Beyond T2 with three-electron density matrices: dimethyl peroxide (CH₃OOCH₃) with C1–O1 at 2 Å, (6e, 6o)

The model geometry is C2, with these bond lengths in Å: C1–O1, C2–O2 1.40; O1–O2 1.42; C1–H1, C2–H6 1.10; C1–H2, C2–H5 1.09; C1–H3, C2–H4 1.09. Angles: O2–O1–C1 110°, H1–C1–O1 112°, H2–C1–O1 111°, H3–C1–O1 104°. Dihedrals: C2–O2–O1–C1 113°, O2–O1–C1–H1 −63°, H2–C1–O1–O2 60°, H3–C1–O1–O2 179°. From there C1–O1 is set to 2 Å, the pieces moving rigidly. H is the Coulomb Hamiltonian of 6 electrons in the 6 natural orbitals of a singlet CASSCF/6-31G solution, with 14 inner orbitals kept full. This finite model is defined by its integrals in double precision, and its lower bounds say nothing about the continuum.

Orbitals (main atomic weights):
1: σ(C2–H6); C2 2p 45%, H6 1s 43%
2: σ(O1–O2); O1 2p 49%, O2 2p 48%
3: σ(C1–O1); O1 2p 62%, C1 2p 33%
4: σ*(C1–O1); C1 2p 51%, O1 2p 34%
5: σ*(O1–O2); O1 2p 45%, O2 2p 42%
6: σ*(C2–H6); H6 1s 54%, C2 2p 30%

The determinant Φ with occupations |222000⟩ lies at −228.6334 hartree. E is H's lowest singlet eigenvalue, in millihartree (mEh) from there, and −E will be called the correlation energy. How much of the gap that the two-electron conditions leave do the four three-electron conditions close, and which of them matter?

Energy bounds are rounded outwards (lower ones down, upper ones up). The gaps and percentages that follow come from the printed numbers.

⟨H⟩ is linear in the one- and two-electron density matrices (the moments), so its minimum under conditions that every state obeys is a lower bound, here certified in interval arithmetic. The minimizing moments are called the optimum. With annihilators a, occupations n = a†a and their total N, ⟨B†B⟩ ≥ 0 for any linear combination B of monomials aa (D), a†a† (Q) or a†a (G). For aaa (T1) or a†aa (T2), the three-electron terms cancel in ⟨B†B + BB†⟩ ≥ 0. The moments are spin-invariant, and obey the sum rules ⟨X(N − 6)⟩ = ⟨XS_z⟩ = 0 for X = 1 or a†a.

Full CI (175 singlet functions) gives a state Ψ with the leading weights |222000⟩ 0.877, |220200⟩ 0.073, |202020⟩ 0.029, |022002⟩ 0.0082, |211110⟩ 0.0061, |200220⟩ 0.0033. Ψ proves E ≤ −132.8851 and is numerically exact, so a lower bound's gap to that is its own slack. With two-electron moments alone:
conditions | E ≥ | gap | gap over −E | seconds
DQG | −137.25 | 4.3649 | 3.3% | 0.2
DQG+T1 | −133.794 | 0.9089 | 0.68% | 0.4
DQG+T1+T2 | −133.143 | 0.2579 | 0.19% | 1.8

T1 and T2 each ask only that a sum of two squares be positive. With three-electron moments as further unknowns, each square can be held positive alone: ⟨B†B⟩ ≥ 0 for B of type aaa (D3) and a†a†a† (Q3), which add up to T1, and a†aa (E3) and a†a†a (F3), which add up to T2. The sum rules, now also with X = a†a†aa, tie the 20 electron triples to the 15 pairs. The unknowns grow from 372 to 3,067, and the new conditions are matrices of these sizes.
operators | size
D3, Q3, spin 1/2 | 70
D3, Q3, spin 3/2 | 20
E3, F3, spin 1/2 | 216
E3, F3, spin 3/2 | 90

Each line below adds some of them to DQG+T1+T2. An eigenvalue is the least value of a condition's mean square over B with coefficients of norm 1, and the last column has those below −10⁻⁵ of the conditions left out, at the optimum found. That optimum is uncertified. Its three-electron moments do not enter ⟨H⟩ and need not be unique, so one violated inequality can sometimes be mended at no cost, even where the whole condition cannot.
added | E ≥ | gap over −E | share of the DQG+T1+T2 gap closed | seconds | eigenvalues
D3 and Q3 | −133.143 | 0.19% | 0% | 35 | E3 −0.0024, F3 −0.0026
E3 | −132.8863 | 0.00090% | 99.5% | 36 | Q3 −0.00018, F3 −0.00019
F3 | −132.8862 | 0.00083% | 99.6% | 37 | D3 −0.00012, E3 −0.00014
E3 and F3 | −132.8855 | 0.00030% | 99.8% | 49 | –
all four | −132.8855 | 0.00030% | 99.8% | 45 | –

With D3 and Q3, the optimum violates F3, for example on orbitals 1 [σ(C2–H6)], 2 [σ(O1–O2)], 3 [σ(C1–O1)], 4 [σ*(C1–O1)], 5 [σ*(O1–O2)] and 6 [σ*(C2–H6)]. Take B₁ = a†₄↑a†₅↑a₃↑, B₂ = a†₃↓a†₅↑a₄↓ and B₃ = a†₁↑a†₂↑a₆↑.
rounded mean of | Ψ | optimum
B₁†B₁ = n₃↑(1−n₄↑)(1−n₅↑) = n₃↑ − n₃↑n₄↑ − n₃↑n₅↑ + n₃↑n₄↑n₅↑ | 0.88607 | 0.88541
B₂†B₂ = (1−n₃↓)n₄↓(1−n₅↑) | 0.07448 | 0.07458
B₃†B₃ = (1−n₁↑)(1−n₂↑)n₆↑ | 0.00039 | 0.00042
B₁†B₂ = (1−n₅↑)a†₃↑a†₃↓a₄↓a₄↑ | −0.25621 | −0.25652
B₁†B₃ = a†₃↑a₅↑a₄↑a†₁↑a†₂↑a₆↑ = a†₁↑a†₂↑a†₃↑a₆↑a₅↑a₄↑ | −0.00004 | 0.00145
B₂†B₃ = a†₄↓a₅↑a₃↓a†₁↑a†₂↑a₆↑ = a†₁↑a†₂↑a†₄↓a₆↑a₅↑a₃↓ | 0.00001 | 0.00045
For B = 2B₁ + 7B₂ − 7B₃, the last column gives ⟨B†B⟩ = 4×0.88541 + 49×0.07458 + 49×0.00042 − 28×0.25652 − 28×0.00145 − 98×0.00045 = −0.05062, against 0.03917 in Ψ. T2 lets this pass, because the optimum's ⟨BB†⟩ is about 48, which makes up for it. Imposing this 3×3 block alone gains next to nothing.

The optima can be compared with Ψ. In this selection, n with no arrow counts both spins, and S is an orbital's spin.
rounded mean of | Ψ | all four | DQG+T1+T2 | DQG
n₁ | 1.981 | 1.981 | 1.981 | 1.981
n₂ | 1.927 | 1.927 | 1.926 | 1.921
n₃ | 1.838 | 1.838 | 1.838 | 1.834
n₄ | 0.163 | 0.163 | 0.163 | 0.166
n₅ | 0.073 | 0.073 | 0.073 | 0.079
n₆ | 0.019 | 0.019 | 0.019 | 0.019
a†₄↑a†₄↓a₃↓a₃↑ | −0.266 | −0.266 | −0.266 | −0.269
a†₅↑a†₅↓a₂↓a₂↑ | −0.176 | −0.176 | −0.176 | −0.182
a†₆↑a†₆↓a₁↓a₁↑ | −0.096 | −0.096 | −0.096 | −0.096
S₄·S₅ | −0.005 | −0.005 | −0.005 | −0.004

So −132.8855 ≤ E ≤ −132.8851. The three-electron conditions close the gap to 0.0004 mEh, for 25 times the run time.